The critical coupling of a confined well in three dimensions

(a) A particle in three dimensions is kept in r < 1, with ∂ψ/∂n = −2ψ at r = 1. It has H = p² − λv, with ħ = 1 and v = 1 + 2r³. Enclose the coupling λ₁ above which it has a negative level with angular momentum ℓ = 1.
(b) As in (a), with ℓ = 2.

Bounds are rounded outwards (lower ones down, upper ones up), and β is rounded up. Gaps and percentages come from the rounded numbers as printed.

(a) Writing ψ = rYf(r), with Y a spherical harmonic, makes f a radial function in 5 dimensions, with ∇²f = f″ + 4f′/r and weight r⁴. The wall sets f′(1) = −3f(1). Let G invert f ↦ −∇²f; here Grⁿ = ((n + 5)/3 − rⁿ⁺²)/((n + 2)(n + 5)). Then 1/λ₁ is the top eigenvalue of the positive Birman–Schwinger operator K = Gv. The trace of K is (Gv)(0) = 1/6 + 2/15 = 3/10, so λ₁ ≥ 10/3 > 3.333.

For f > 0 and g = Kf, −∇²g = vf, so Barta's inequality and the Rayleigh quotient of g give inf f/g ≤ λ₁ ≤ ∫vfg/∫vg². Integrals use ∫rⁿ = 1/(n + 5) with the weight.

With f = 1, vf = 1 + 2r³ and g = (1/20)h, where h = 6 − 2r² − r⁵.
  (6 − 2r² − r⁵)(f/g − 10/3) = 20r²/3 + 10r⁵/3 ≥ 0
  ∫vfh = 6/5 − 2/7 + 3/2 − 1/2 − 2/13 = 801/455
  ∫vh² = 36/5 − 24/7 + 9 + 4/9 − 6 + 1 − 24/13 + 3/5 + 1/9 = 28996/4095
So λ₁ ≥ 10/3 > 3.333 and λ₁ ≤ 20·(801/455)/(28996/4095) = 36045/7249 < 4.973.

By the trace, K's other eigenvalues are at most 3/10 − 7249/36045 ≤ 0.099 = β. This f has ∫vf² = 1/5 + 1/4 = 9/20, and Temple's inequality for K gives λ₁ ≥ (∫vfg − β∫vf²)/(∫vg² − β∫vfg) = (801/9100 − 0.099·(9/20))/(7249/409500 − 0.099·(801/9100)) > 4.836.

So 4.836 ≤ λ₁ ≤ 4.973, a gap of 2.8% of λ₁ itself. Numerically (uncertified) λ₁ ≈ 4.9454. On the same scale the lower bounds 3.333, 3.333 and 4.836 miss it by 33%, 33% and 2.2%, and the upper by 0.56%.

(b) Writing ψ = r²Yf(r), with Y a spherical harmonic, makes f a radial function in 7 dimensions, with ∇²f = f″ + 6f′/r and weight r⁶. The wall sets f′(1) = −4f(1). Let G invert f ↦ −∇²f; here Grⁿ = ((n + 6)/4 − rⁿ⁺²)/((n + 2)(n + 7)). The trace of K is (Gv)(0) = 3/28 + 9/100 = 69/350, so λ₁ ≥ 350/69 > 5.07.

Integrals use ∫rⁿ = 1/(n + 7) with the weight.

With f = 1, vf = 1 + 2r³ and g = (1/350)h, where h = 69 − 25r² − 14r⁵.
  (69 − 25r² − 14r⁵)(f/g − 5) = 5 + 125r² + 70r⁵ ≥ 0
  ∫vfh = 69/7 − 25/9 + 69/5 − 16/3 − 28/15 = 4309/315
  ∫vh² = 4761/7 − 1150/3 + 4761/5 + 625/11 − 736 + 975/7 − 1288/5 + 1596/17 + 98/5 = 11093692/19635
So λ₁ ≥ 5 and λ₁ ≤ 350·(4309/315)/(11093692/19635) < 8.48.

By the trace, K's other eigenvalues are at most 69/350 − 16640538/141012025 ≤ 0.08 = β. This f has ∫vf² = 1/7 + 1/5 = 12/35, and Temple's inequality for K gives λ₁ ≥ (∫vfg − β∫vf²)/(∫vg² − β∫vfg) = (4309/110250 − 0.08·(12/35))/(2773423/601321875 − 0.08·(4309/110250)) > 7.84.

So 7.84 ≤ λ₁ ≤ 8.48, a gap of 7.6% of λ₁ itself. Numerically (uncertified) λ₁ ≈ 8.403. On the same scale the lower bounds 5.07, 5.00 and 7.84 miss it by 40%, 40% and 6.7%, and the upper by 0.92%.